Can H₅⁴⁺ as a piece of the face-centred cubic lattice hold together at any size?

Nuclei 1–5, each of charge 1, are fixed at (0,1,1), (1,0,1), (2,0,0), (3,0,1) and (4,1,1), in units of a/√2. An electron in ℝ³, at distances r₁, …, r₅ from them, has H = −½Δ − 1/r₁ − … − 1/r₅ in atomic units. Does its ground energy E(a), plus the nuclear repulsion, ever fall below hydrogen's −0.5? If the charges are multiplied by t, below which t* does some size fall under the scaled atom's −0.5t²?

Bounds are rounded outwards (lower ones down, upper ones up), with coefficients of −1/a² rounded up and sizes after "up to" rounded down. The gap comes from the printed bounds.

The point group Cs makes the sites within {1,5} and {2,4} equivalent. The repulsion is u/a with u = 4/1 + 1/1.41 + 2/1.73 + 2/2.24 + 1/2.83, which with exact distances is between 7.1 and 7.11. So H₅⁴⁺ can be bound only where B = a(−0.5 − E) exceeds u.

Large a. For any vector field F, ‖∇ψ + Fψ‖² ≥ 0 shows that E is above the least value of W = potential + ½div F − ½F². Take F radial, of size Z(1 − r²/(0.5a)²), within 0.5a of each nucleus Z, and zero elsewhere. There the other charges Z′, at distances xa, attract by at most Φ/a + Gr/a², with Φ = Σ Z′/x and G = Σ Z′/(x(x − 0.5)). So W ≥ −Z²/2 − Φ/a − Gr/a² + (Z²r²/2 − 2Zr)/(0.5a)². Minimizing over r leaves −Z²/2 − Φ/a − (2 + 0.25G/Z)²/(0.5a²). Outside, W is harmonic, and it jumps up on leaving a sphere, so it is no lower. With exact distances and Φ and G rounded up, E is above the least of these:
site 1: Φ = 1/1 + 1/1.73 + 1/2.24 + 1/2.83 ≈ 2.38 and G = 1/(1×0.5) + 1/(1.73×1.23) + 1/(2.24×1.74) + 1/(2.83×2.33) ≈ 2.88, giving −0.5 − 2.38/a − 14.8/a²;
site 2: Φ = 2/1 + 1/1.41 + 1/2.24 ≈ 3.16 and G = 2/(1×0.5) + 1/(1.41×0.914) + 1/(2.24×1.74) ≈ 5.04, giving −0.5 − 3.16/a − 21.3/a²;
site 3: Φ = 2/1 + 2/1.73 ≈ 3.16 and G = 2/(1×0.5) + 2/(1.73×1.23) ≈ 4.94, giving −0.5 − 3.16/a − 21/a².

Small a. E rises with a (Lieb–Simon) from the united atom's −12.5, so B ≤ u up to a = 7.1/12 ≥ 0.59. Birman–Schwinger floors carry that on. They keep 4 shells of Sturmians a site, and overstate the attraction by giving all later shells the next one's strength, 1/5:
E(0.59) ≥ −5.19 covers a ≤ 7.1/4.69, so up to 1.5.
E(1.5) ≥ −2.84 covers a ≤ 7.1/2.34, so up to 3.
E(3) ≥ −1.85 covers a ≤ 7.1/1.35, so up to 5.2.
E(5.2) ≥ −1.63 covers a ≤ 7.1/1.13, so up to 6.2.
From 6.2 on, the large-a formula gives B ≤ 6.6 ≤ 7.1. So no size of this H₅⁴⁺ is bound. With 1, 2 and 3 shells the steps only get to 1.7, 3.1 and 4.7. It takes 4 steps with 4 shells (0.1 s) and 3 steps with 6 shells (0.3 s).

Charges times t, at size a/t, have t² times the energy and t³ times the repulsion, so t* = sup B/u. (Below it the cluster beats one atom and bare nuclei, though it may still break up in other ways.) The floors below use 10 shells, or where starred Neumann bracketing with a sphere around each nucleus. Between rows E rises, and a²E lies above its chord, being a minimum of functions linear in a. That gives a ceiling on B throughout the stretch from the row before. The last column, from Gaussians, is uncertified.
a | E ≥ | B ≤ | B ≤, throughout | B ≈
0.5 | −5.689 | 2.60 | 2.85 | 2.59
1 | −3.702 | 3.21 | 3.21 | 3.20
1.5 | −2.795 | 3.45 | 3.45 | 3.44
2 | −2.269 | 3.54 | 3.54 | 3.53
2.5 | −1.927 | 3.57 | 3.58 | 3.55
3 | −1.687 | 3.57 | 3.58 | 3.53
4 | −1.378 | 3.52 | 3.58 | 3.45
5 | −1.199 | 3.50 | 3.54 | 3.35
6 | −1.093 | 3.56 | 3.57 | 3.27
8 | −0.9930 | 3.95 | 3.95 | 3.19
10 | −0.9535 | 4.54 | 4.54 | 3.16
12 | −0.9009* | 4.82 | 4.82 | 3.16
15 | −0.8038* | 4.56 | 4.82 | 3.16
Beyond 15, the large-a formula gives B ≤ 4.58. At a = 2.5 a Sturmian trial function has E ≤ −1.91, so B reaches 3.52. The ceiling 4.82 comes from 12 ≤ a ≤ 15, where B is really about 3.16, so most of the slack there is in the floors. So 3.52/7.11 ≤ t* ≤ 4.82/7.1, or t* is in [0.495, 0.679], a gap of 37% of the lower end.